Anticommutation bounds for the Kitaev model in a field on a 9-site fragment of the honeycomb lattice

With Pauli matrices X, Y, Z on 9 sites, H is the sum of
−3XᵢXⱼ on i–j = 1–2, 3–6, 4–5, 8–9
−YᵢYⱼ on i–j = 1–3, 4–7
−ZᵢZⱼ on i–j = 2–4, 5–8, 6–7
−Zᵢ on every site
Bound its lowest eigenvalue E₀.

Bounds, including those on the stars' eigenvalues, are rounded outwards (lower ones down, upper ones up). Percentages come from the printed bounds.

The 18 terms alone give E₀ ≥ −4×3 − 14×1 = −26. If strings P anticommute in pairs, (Σ cP)² = Σ c². Split H into such groups, and add up their minima:
  −3X₁X₂ − Z₂ ≥ −√10
  −3X₃X₆ − Y₁Y₃ − Z₃ ≥ −√11
  −3X₄X₅ − Y₄Y₇ − Z₄ ≥ −√11
  −3X₈X₉ − Z₈ ≥ −√10
  the 8 terms left, one by one, ≥ −8
So E₀ ≥ −2×√10 − 2×√11 − 8×1 ≥ −20.958.

Halving some terms between two groups does better:
  −1.5X₁X₂ − 0.5Y₁Y₃ − Z₁ ≥ −√3.5
  −1.5X₁X₂ − Z₂ ≥ −√3.25
  −1.5X₃X₆ − 0.5Y₁Y₃ − Z₃ ≥ −√3.5
  −1.5X₃X₆ − Z₆ ≥ −√3.25
  −1.5X₄X₅ − 0.5Y₄Y₇ − Z₂Z₄ ≥ −√3.5
  −1.5X₄X₅ − 0.5Y₄Y₇ − Z₄ ≥ −√3.5
  −1.5X₈X₉ − Z₅Z₈ ≥ −√3.25
  −1.5X₈X₉ − Z₉ ≥ −√3.25
  the 4 terms left, one by one, ≥ −4
So E₀ ≥ −4×√3.5 − 4×√3.25 − 4×1 ≥ −18.695.

Or split H into stars, each with the field on a site and half of each of its bonds. Their lowest eigenvalues are at least −1.871 for {1,3}, −2.122 for {2,5,6,8}, −2.18 for {4}, −1.582 for {7} and −1.803 for {9}, so E₀ ≥ −17.795.

From above, take a stabilizer state with Z₃ = Z₆ = Z₇ = X₁X₂ = X₄X₅ = X₈X₉ = +1. Then Z₆Z₇ = Z₆·Z₇ = +1. The other 11 terms average 0, as each anticommutes with one of these (X₃X₆ with Z₃, Y₁Y₃ with Z₃, Y₄Y₇ with Z₇, Z₂Z₄ with X₁X₂, Z₅Z₈ with X₄X₅, Z₁ with X₁X₂, Z₂ with X₁X₂, Z₄ with X₄X₅, …). So E₀ ≤ −3×3 − 4×1 = −13.

Diagonalization certifies −17.12204 ≤ E₀ ≤ −17.12203. Relative to that upper bound, the groups are 9.2% off, the stars 3.9% and the stabilizer state 24%. A moment bound minimizes ⟨H⟩ requiring only ⟨O†O⟩ ≥ 0, for O in the span of 1 and:
  the 27 single Paulis (65 moments after symmetry): E₀ ≥ −18.881, 10% off
  the 18 terms, knowing only which anticommute (Lovász): E₀ ≥ −17.595, 2.8% off
  the terms, with their true products (140 moments): E₀ ≥ −17.273, 0.88% off
  + all strings on a site or bond (468 moments, 0.1 s): E₀ ≥ −17.1252, 0.019% off
  + products of touching terms (555 moments, 0.2 s): E₀ ≥ −17.12244, 0.0024% off
  + products of any two terms (1982 moments, 3 s): E₀ ≥ −17.12204, <0.001% off

Uncertified means of each type of term:
term | Lovász | last relaxation | a ground state
XX | 0.726 | 0.705 | 0.705
YY | 0.289 | 0.219 | 0.219
ZZ | 0.684 | 0.584 | 0.584
Z | 0.695 | 0.720 | 0.720